Casimir inequalities for the spin-1 Heisenberg J₁–J₂–J₃ chain

Each site n ∈ ℤ has a spin Sₙ of length 1 (ħ = 1), and

H = Σₙ [Sₙ·Sₙ₊₁ + Sₙ·Sₙ₊₂ + Sₙ·Sₙ₊₃].

Bound the ground-state energy per site, e, in exact rationals by adding angular momenta.

Bounds and percentage ranges are rounded outwards (lower ends down, upper ends up), but a fraction's decimal after ≈ is rounded to the nearest. The gap and percentages come from the printed bounds.

Averaged over n, let x = ⟨Sₙ·Sₙ₊₁⟩, y = ⟨Sₙ·Sₙ₊₂⟩ and z = ⟨Sₙ·Sₙ₊₃⟩, so that e = x + y + z. A block here is two groups of spins, with one coupling inside each and one between them. The pairs in a group of total length A add up to [A(A + 1) − Σs(s + 1)]/2, and groups of lengths A ≥ B have a scalar product in [−B(A + 1), AB]. A block's lowest level is a linear inequality on the means, and a linear program combines these.

Single bonds give x ≥ −2, y ≥ −2 and z ≥ −2, so e ≥ −2 − 2 − 2 = −6.

Blocks of three spins:
- (S₁ + S₂ + S₄)² ≥ 0 puts its three pairs' sum at or above (0 − 3×2)/2, so x + y + z ≥ −3 (the last optimum had −6).
Then e = (x + y + z) ≥ −3. An optimal point is x = −1, y = −1, z = −1.

Blocks of four spins:
- With S₁ + S₄ and S₂ + S₃ of lengths (0, 0), (0, 1), (0, 2), (1, 0), (1, 1), (1, 2), (2, 0), (2, 1) or (2, 2), 2 (S₁ + S₄)·(S₂ + S₃) + 3 S₁·S₄ + S₂·S₃ is at least −8, −7, −5, −5, −8, −8, 1, −4 or −8, so 5x + 4y + 3z ≥ −8 (was −12).
- With S₁ + S₄ of length 0, 1 or 2, (S₁ + S₄)·(S₂ + S₃) + 3 S₁·S₄ is at least 0 − 6 = −6, −3 − 3 = −6 or −6 + 3 = −3, so 2x + 2y + 3z ≥ −6 (was −7).
- With S₃ + S₄ of length 0, 1 or 2, 2 (S₁ + S₆)·(S₃ + S₄) + 3 S₃·S₄ is at least 0 − 6 = −6, −6 − 3 = −9 or −12 + 3 = −9, so 3x + 4y + 4z ≥ −9 (was −11).
Then e = (1/10)(5x + 4y + 3z) + (1/10)(2x + 2y + 3z) + (1/10)(3x + 4y + 4z) ≥ −4/5 − 3/5 − 9/10 = −23/10 = −2.3. An optimal point is x = −1/5, y = −7/10, z = −7/5.

Blocks of five spins:
- With S₂ + S₃ + S₄ of length 0, 1, 2 or 3, 2 (S₁ + S₅)·(S₂ + S₃ + S₄) + 3 (S₂·S₃ + S₂·S₄ + S₃·S₄) is at least 0 − 9 = −9, −6 − 6 = −12, −12 + 0 = −12 or −16 + 9 = −7, so 10x + 7y + 4z ≥ −12 (was −25/2).
Then e = (3/25)(2x + 2y + 3z) + (3/25)(3x + 4y + 4z) + (1/25)(10x + 7y + 4z) ≥ −18/25 − 27/25 − 12/25 = −57/25 = −2.28. An optimal point is x = −3/25, y = −18/25, z = −36/25. Such blocks of six gain nothing in x, y and z alone.

Bring in the uncoupled p = ⟨Sₙ·Sₙ₊₄⟩, which must cancel in the end:
- With S₂ + S₃ + S₄ + S₅ of length 0, 1, 2, 3 or 4, (S₁ + S₆)·(S₂ + S₃ + S₄ + S₅) + 3 (S₂·S₃ + S₂·S₄ + S₂·S₅ + S₃·S₄ + S₃·S₅ + S₄·S₅) is at least −12, −12, −9, −2 or 8, so 11x + 8y + 5z + 2p ≥ −12.
- With S₂ + S₃ + S₄ + S₅ of length 0, 1, 2, 3 or 4, 2 (S₁ + S₆)·(S₂ + S₃ + S₄ + S₅) + 3 (S₂·S₃ + S₂·S₄ + S₂·S₅ + S₃·S₄ + S₃·S₅ + S₄·S₅) is at least −12, −15, −15, −10 or −2, so 13x + 10y + 7z + 4p ≥ −15.
- With S₂ + S₅ of length 0, 1 or 2, −S₁·(S₂ + S₅) + S₂·S₅ is at least 0 − 2 = −2, −1 − 1 = −2 or −2 + 1 = −1, so −x + z − p ≥ −2.
Then e = (1/18)(11x + 8y + 5z + 2p) + (1/18)(13x + 10y + 7z + 4p) + (1/3)(−x + z − p) ≥ −2/3 − 5/6 − 2/3 = −13/6 ≈ −2.1667. An optimal point is x = 17/60, y = −7/5, z = −21/20, p = 2/3.

Bring in the uncoupled q = ⟨Sₙ·Sₙ₊₅⟩ and r = ⟨Sₙ·Sₙ₊₆⟩, which must cancel in the end:
- With S₁ + S₂ + S₅ + S₇ of length 0, 1, 2, 3 or 4, 3 S₄·(S₁ + S₂ + S₅ + S₇) + S₁·S₂ + S₁·S₅ + S₁·S₇ + S₂·S₅ + S₂·S₇ + S₅·S₇ is at least −4, −9, −10, −10 or −9, so 4x + 4y + 7z + p + q + r ≥ −10.
- With S₁ + S₂ + S₃ + S₆ + S₇ of length 0, 1, 2, 3, 4 or 5, 3 S₄·(S₁ + S₂ + S₃ + S₆ + S₇) + S₁·S₂ + S₁·S₃ + S₁·S₆ + S₁·S₇ + S₂·S₃ + S₂·S₆ + S₂·S₇ + S₃·S₆ + S₃·S₇ + S₆·S₇ is at least −5, −10, −11, −11, −10 or −8, so 6x + 7y + 7z + 2p + 2q + r ≥ −11.
- With S₁ + S₂ + S₃ + S₆ + S₇ of length 0, 1, 2, 3, 4 or 5, 4 S₄·(S₁ + S₂ + S₃ + S₆ + S₇) + S₁·S₂ + S₁·S₃ + S₁·S₆ + S₁·S₇ + S₂·S₃ + S₂·S₆ + S₂·S₇ + S₃·S₆ + S₃·S₇ + S₆·S₇ is at least −5, −12, −14, −15, −15 or −14, so 7x + 9y + 9z + 2p + 2q + r ≥ −15.
- With S₁ + S₂ + S₃ of length 0, 1, 2 or 3, −2 S₇·(S₁ + S₂ + S₃) + S₁·S₂ + S₁·S₃ + S₂·S₃ is at least 0 − 3 = −3, −2 − 2 = −4, −4 + 0 = −4 or −6 + 3 = −3, so 2x + y − 2p − 2q − 2r ≥ −4.
- With S₁ + S₂ of length 0, 1 or 2, −2 S₆·(S₁ + S₂) + S₁·S₂ is at least 0 − 2 = −2, −2 − 1 = −3 or −4 + 1 = −3, so x − 2p − 2q ≥ −3.
Then e = (1/43)(4x + 4y + 7z + p + q + r) + (9/86)(6x + 7y + 7z + 2p + 2q + r) + (1/86)(7x + 9y + 9z + 2p + 2q + r) + (3/43)(2x + y − 2p − 2q − 2r) + (5/86)(x − 2p − 2q) ≥ −10/43 − 99/86 − 15/86 − 12/43 − 15/86 = −173/86 ≈ −2.0116. An optimal point is x = −1/43, y = −35/43, z = −101/86, p = 73/86, q = 55/86, r = 7/86.

All two-group blocks of up to six among seven consecutive spins, with 6 unknowns, stay at −173/86. The uncoupled p, q and r were picked with hindsight, by trying subsets of the means in this program's certificate.

From above, take products of blocks in which two groups at full length are coupled to their least total spin. The projection theorem gives the moments, and a bond between blocks has their product. Periods of 1, 2, 3, 4 and 6 sites were searched.
- Single spins, repeated every two sites: point S₁ up and S₂ down. Then x = −1, y = 1 and z = −1, so e ≤ −1.
- Pairs: nothing lower was found.
- Up to four spins, repeated every four sites: couple S₁ + S₆ (spin 2) with S₃ + S₄ (spin 2) to a singlet, so that, for example, ⟨S₁·S₃⟩ = −3/2. Then x = (3×0 + 1)/4 = 1/4, y = (−2×3/2 + 2×0)/4 = −3/4 and z = (−2×3/2 + 2×0)/4 = −3/4, so e ≤ −5/4 = −1.25.

Numerically, weighted clusters of 8 spins certify e ≥ −1.837 (0.8 s), and a matrix-product state of bond dimension 32 certifies e ≤ −1.687 (0.8 s). The gap between the rational bounds −173/86 and −5/4 is 0.762, about 45% of |e| ≈ 1.687. By the numerical bounds, the rational lower bound's own error is 22 to 43% of that gap.

The matrix-product state has x = 0.2404, y = −1.0153, z = −0.9124, p = 0.3832, q = 0.7913 and r = 0.1008 (uncertified). Its excess over −173/86, which includes its own error, is the sum of each inequality's slack times its multiplier:

inequality | slack | multiplier | product
4x + 4y + 7z + p + q + r ≥ −10 | 1.7889 | 1/43 | 0.0416
6x + 7y + 7z + 2p + 2q + r ≥ −11 | 1.3983 | 9/86 | 0.1463
7x + 9y + 9z + 2p + 2q + r ≥ −15 | 1.7833 | 1/86 | 0.0207
2x + y − 2p − 2q − 2r ≥ −4 | 0.9149 | 3/43 | 0.0638
x − 2p − 2q ≥ −3 | 0.8914 | 5/86 | 0.0518

These products, from the rounded means, add up to 0.3242.

With coupling J on the z bonds, e = x + y + Jz. Keep to coupled pairs. Other blocks then matter too:
- S₃·(S₁ + S₅) ≥ −1×(2 + 1), so y ≥ −3/2.
- With S₂ + S₄ of length 0, 1 or 2, −S₁·(S₂ + S₄) + S₂·S₄ is at least 0 − 2 = −2, −1 − 1 = −2 or −2 + 1 = −1, so −x + y − z ≥ −2.
- With S₁ + S₄ and S₂ + S₃ of lengths (0, 0), (0, 1), (0, 2), (1, 0), (1, 1), (1, 2), (2, 0), (2, 1) or (2, 2), 2 (S₁ + S₄)·(S₂ + S₃) + S₁·S₄ + 3 S₂·S₃ is at least −8, −5, 1, −7, −8, −4, −5, −8 or −8, so 7x + 4y + z ≥ −8.
- With S₂ + S₃ + S₄ of length 0, 1, 2 or 3, (S₁ + S₅)·(S₂ + S₃ + S₄) + 3 (S₂·S₃ + S₂·S₄ + S₃·S₄) is at least 0 − 9 = −9, −3 − 6 = −9, −6 + 0 = −6 or −8 + 9 = 1, so 8x + 5y + 2z ≥ −9.
- S₄·(S₁ + S₇) ≥ −1×(2 + 1), so z ≥ −3/2.

J | optimal x, y, z | e ≥
0 to 1/4 | −5/12, −3/2, 11/12 | −23/12 + (11/12)J
1/4 to 2/5 | −1/4, −3/2, 1/4 | −7/4 + (1/4)J
2/5 to 16/19 | 3/14, −3/2, −51/56 | −9/7 − (51/56)J
16/19 to 3/2 | −3/25, −18/25, −36/25 | −21/25 − (36/25)J
3/2 to 4 | 0, −3/4, −3/2 | −3/4 − (3/2)J